A bulk donor with Weyl spin–orbit coupling, in a Zeeman field

In effective atomic units, H = ½p² + 0.6σ·p − ½σ_z − 1/r, with Pauli matrices σ. Enclose E, the lowest level with J_z = L_z + σ_z/2 = −3/2, in the 3D continuum.

Bounds are rounded outwards (lower ones down, upper ones up). Gaps and percentages come from the printed numbers.

Without the attraction, H₀ has the lowest band ½p² − √((0.6p_x)² + (0.6p_y)² + (0.6p_z − 0.5)²). At its minimum the spin lies along the field, and the energy is E₀ = −0.6²/2 − 0.5 = −0.68.

Absorbing the coupling into a matrix gauge field costs at most (0.36 + 0.36 + 0.36)/2, so the diamagnetic inequality gives E ≥ −0.5 − 0.54 − 0.5 = −1.54. Giving 0.225p² to the attraction puts its lowest level in this sector, n = 2, at −0.125/0.45. Then the band of H₀ − 0.225p² starts at −0.6²/1.1 − 0.5 = −91/110. Together, E ≥ −1.10506. From above, the trial function r e^(−λr) with nℓ, m, spin = 2p, −1, ↓ has ⟨H⟩ = 0.5λ² − 0.5λ + 0.5, and λ = 0.5 gives E ≤ 0.375.

To prove E ≥ ε, show that H − ε has no negative eigenvalue. For a share t of the kinetic energy, write H − ε = [t(p² + λ²)/2 − 1/r] + W. The bracket is diagonal in the Sturmians, which are Coulomb functions with the common exponent λ and ⟨1/r⟩ = 1, here times i^ℓ. Its entries are tλn − 1, with n = radial nodes + ℓ + 1, so only the first few are negative. If W ≥ 0, then W ≥ WP(PWP)⁻¹PW for any projector P (Aronszajn), and with P on a few Sturmians that leaves a finite matrix. For one function φ, with w = ⟨s, Wφ⟩ on each Sturmian s, the determinant changes sign, so that one negative eigenvalue is lifted, if ⟨φ, Wφ⟩ + Σw²/(tλn − 1) < 0. Sturmians left out of a table have w = 0.

Take t = 0.37, λ = 1 and ε = −0.98. Then the band of H₀ − 0.185p² starts at −0.6²/1.26 − 0.5 = −11/14. That is at least ε + tλ²/2 = −0.795, so W ≥ 0. For the single Sturmian φ with nℓ, m, spin = 2p, −1, ↓,
  Wφ = [1.26/r + 0.48 + 0.6σ·p − ½σ_z]φ.
The table has each operator's element between s and φ at λ = 1. By scaling, w is their sum with the weights 0.48, 0.6 and −0.5, plus 1.26 for s = φ.
s (nℓ, m, spin) | overlap | σ·p | σ_z | w | tλn − 1 | w²/(tλn − 1)
2p, −1, ↓ | 2 | 0 | −2 | 3.220 | −0.26 | −39.88
3p, −1, ↓ | −1 | 0 | 1 | −0.9800 | 0.11 | 8.731
3d, −1, ↓ | 0 | −1 | 0 | −0.6000 | 0.11 | 3.273
3d, −2, ↑ | 0 | 2 | 0 | 1.200 | 0.11 | 13.09
The last column and ⟨φ, Wφ⟩ = 3.220 add up to −12 < 0. That lifts the bracket's only negative entry, so E ≥ −0.98.

Now P takes all Sturmians with n ≤ N. The upper bound is Rayleigh–Ritz's in the same shells, with its own λ, and both are checked in interval arithmetic.
N | functions | λ | t | lower | upper | gap/binding | seconds, given λ
2 | 1 | 0.95 | 0.38 | −0.97 | 0.4 | 15 | 0.009
3 | 4 | 0.9 | 0.31 | −0.89 | −0.62 | 3.0 | 0.009
4 | 9 | 0.9 | 0.26 | −0.849 | −0.710 | 1.5 | 0.01
6 | 25 | 0.8 | 0.213 | −0.798 | −0.759 | 0.43 | 0.01
8 | 49 | 0.8 | 0.177 | −0.7762 | −0.7679 | 0.092 | 0.02
11 | 100 | 0.8 | 0.167 | −0.76993 | −0.769646 | 0.0032 | 0.03
15 | 196 | 0.8 | 0.167 | −0.7697386 | −0.76973622 | 2.7e-5 | 0.09
21 | 400 | 0.8 | 0.16 | −0.7697372025 | −0.7697372008 | 1.9e-8 | 0.2
The binding energy obeys 0.0897372008 ≤ E₀ − E ≤ 0.0897372025, and relative gaps use its lower end. The earlier lower bounds fall short of the best upper one by 858% (diamagnetic inequality), 374% (shared kinetic energy) and 234% (one-function projection).

Perturbation theory from −1/8 adds 0.5 at first order, and −0.9 (ℓ = 2) at second order. Its total, −0.525, is above the best upper bound by 273% of the binding energy.

Keeping only the lowest angular momenta, at N = 15 and the same λ, with t searched afresh:
max ℓ | its weight in ψ at N = 21 (uncertified) | lower | upper
1 | 0.0178 | −0.97 | 0.4
2 | 0.2103 | −0.89 | −0.62
3 | 0.3064 | −0.847 | −0.715
4 | 0.2386 | −0.816 | −0.748
5 | 0.1327 | −0.796 | −0.7612

The best Ritz function's moments (uncertified), with the first trial's in brackets, are ⟨1/r⟩ ≈ 0.184 (0.250), ⟨r⟩ ≈ 6.46 (5.00), ⟨σ·p⟩ ≈ −0.707 (0) and ⟨σ_z⟩ ≈ 0.931 (−1.00).

Other levels, bounded the same way:
sector | level | lower | upper | level − E ≥ | ≤
J_z = 1/2 | 1 | −1.290404 | −1.290377 | −0.520667 | −0.520639
J_z = −1/2 | 1 | −0.905169 | −0.905168 | −0.135432 | −0.135430
J_z = 3/2 | 1 | −0.859824 | −0.859822 | −0.090087 | −0.090084

The sector's lowest level of H + gσ_z is concave in g, and its slope is the mean ⟨σ_z⟩. So the chords between lower bounds at ±g and E ≤ −0.7697372008 enclose that mean.
g | lower at g | lower at −g | mean ≥ | ≤
0.1 | −0.6783092407 | −0.8640284457 | 0.914 | 0.943
0.01 | −0.7604367657 | −0.7790651637 | 0.9300 | 0.9328
0.002 | −0.7678748603 | −0.7716006453 | 0.93117 | 0.93173